Where the heavier nuclei go in LiH₄⁶⁺ as a piece of the face-centred cubic lattice

Sites 1–5 are fixed at (0,0,0), (1,1,0), (1,1,2), (2,1,1) and (3,2,1), in units of 0.9/√2. Arrangement I has Li on 1; II has Li on 2; III has Li on 3; IV has Li on 4; V has Li on 5. The other sites hold protons. An electron in ℝ³ has H = −½Δ − Σ Zᵢ/rᵢ in atomic units, Zᵢ being the 5 charges and rᵢ its distances to them. How do I, II, III, IV and V rank by the ground energy E, and by E + U with the nuclear repulsion U?

Bounds are rounded outwards (lower ones down, upper ones up). Differences and the percentage come from the printed bounds.

First, each one's point group, its repulsion, and the upper bound from an atomic orbital exp(−Zᵢrᵢ) on the best site:
I (C₁): U = 6/0.9 + 1/√1.62 + 8/√2.43 + 3/√5.67 is in [13.84422, 13.84423]. Site 1 feels the potential 1/0.9 + 2/1.56 + 1/2.38 ≈ 2.81, and gives E ≤ −7.29.
II (C₁): U = 8/0.9 + 3/√1.62 + 6/√2.43 + 1/√5.67 is in [15.51487, 15.51488]. Site 2 feels the potential 2/0.9 + 1/1.27 + 1/1.56 ≈ 3.65, and gives E ≤ −8.11.
III (C₁): U = 6/0.9 + 3/√1.62 + 8/√2.43 + 1/√5.67 is in [14.57565, 14.57566]. Site 3 feels the potential 1/0.9 + 1/1.27 + 2/1.56 ≈ 3.18, and gives E ≤ −7.65.
IV (C₁): U = 10/0.9 + 1/√1.62 + 6/√2.43 + 1/√5.67 is in [16.16574, 16.16575]. Site 4 feels the potential 3/0.9 + 1/1.56 ≈ 3.97, and gives E ≤ −8.41.
V (C₁): U = 6/0.9 + 1/√1.62 + 8/√2.43 + 3/√5.67 is in [13.84422, 13.84423]. Site 5 feels the potential 1/0.9 + 2/1.56 + 1/2.38 ≈ 2.81, and gives E ≤ −7.29.

By Lieb's monotonicity theorem, E can't fall if none of the 10 distances shrinks. No matching of equal nuclei does that for any two of I, II, III, IV and V.

Write E = −k²/2. Relative to −½Δ + k²/2, each k/rᵢ has the eigenvalue 1/n on the nth shell of Sturmians (hydrogen orbitals with exponent k) about its site. Raising these to 1/(N+1) past shell N can only strengthen the attraction, and dropping them only weaken it, so finite matrices enclose E (Birman–Schwinger). The table has these enclosures, and how many of the 10 pairs they order.
N | I | II | III | IV | V | by E | by E+U | time
2 | [−9.53, −5.53] | [−9.67, −6.16] | [−9.55, −5.80] | [−9.77, −6.44] | [−9.53, −5.54] | 0 | 0 | 50 ms
4 | [−7.93, −6.73] | [−8.48, −7.73] | [−8.15, −7.27] | [−8.73, −8.03] | [−7.94, −6.75] | 2 | 3 | 0.1 s
6 | [−7.62, −7.15] | [−8.31, −8.04] | [−7.93, −7.62] | [−8.57, −8.34] | [−7.63, −7.17] | 7 | 7 | 0.4 s
9 | [−7.50, −7.33] | [−8.244, −8.151] | [−7.86, −7.74] | [−8.516, −8.434] | [−7.51, −7.34] | 9 | 9 | 5.4 s

N = 9 leaves open I/V in E, and I/V in E + U. The ground state is invariant under its point group, and the same shells give a floor ρ under the second invariant level. So an invariant Gaussian trial function with variance σ² has Temple's E ≥ ⟨H⟩ − σ²/(ρ − ⟨H⟩).
I: 565 functions (9.1 s) give E ≤ ⟨H⟩ ≤ −7.432932 and σ² ≤ 0.000413; with ρ = −5.24, E(I) ≥ −7.432932 − 0.000413/2.192932 ≥ −7.43313.
V: 565 functions (9.0 s) give E ≤ ⟨H⟩ ≤ −7.446756 and σ² ≤ 0.000413; with ρ = −5.23, E(V) ≥ −7.446756 − 0.000413/2.216756 ≥ −7.44695.

With the best bounds above, the differences in E are II − IV in [0.19, 0.37], III − II in [0.29, 0.51], V − III in [0.29, 0.42] and I − V in [0.01362, 0.01402]. So IV < II < III < V < I. The widest enclosure is 12% of the least difference between IV and I, 1.00087. The differences in E + U are I − V in [0.01361, 0.01403], III − I in [0.30, 0.43], II − III in [0.43, 0.65] and IV − II in [0.28, 0.47]. So V < I < III < II < IV.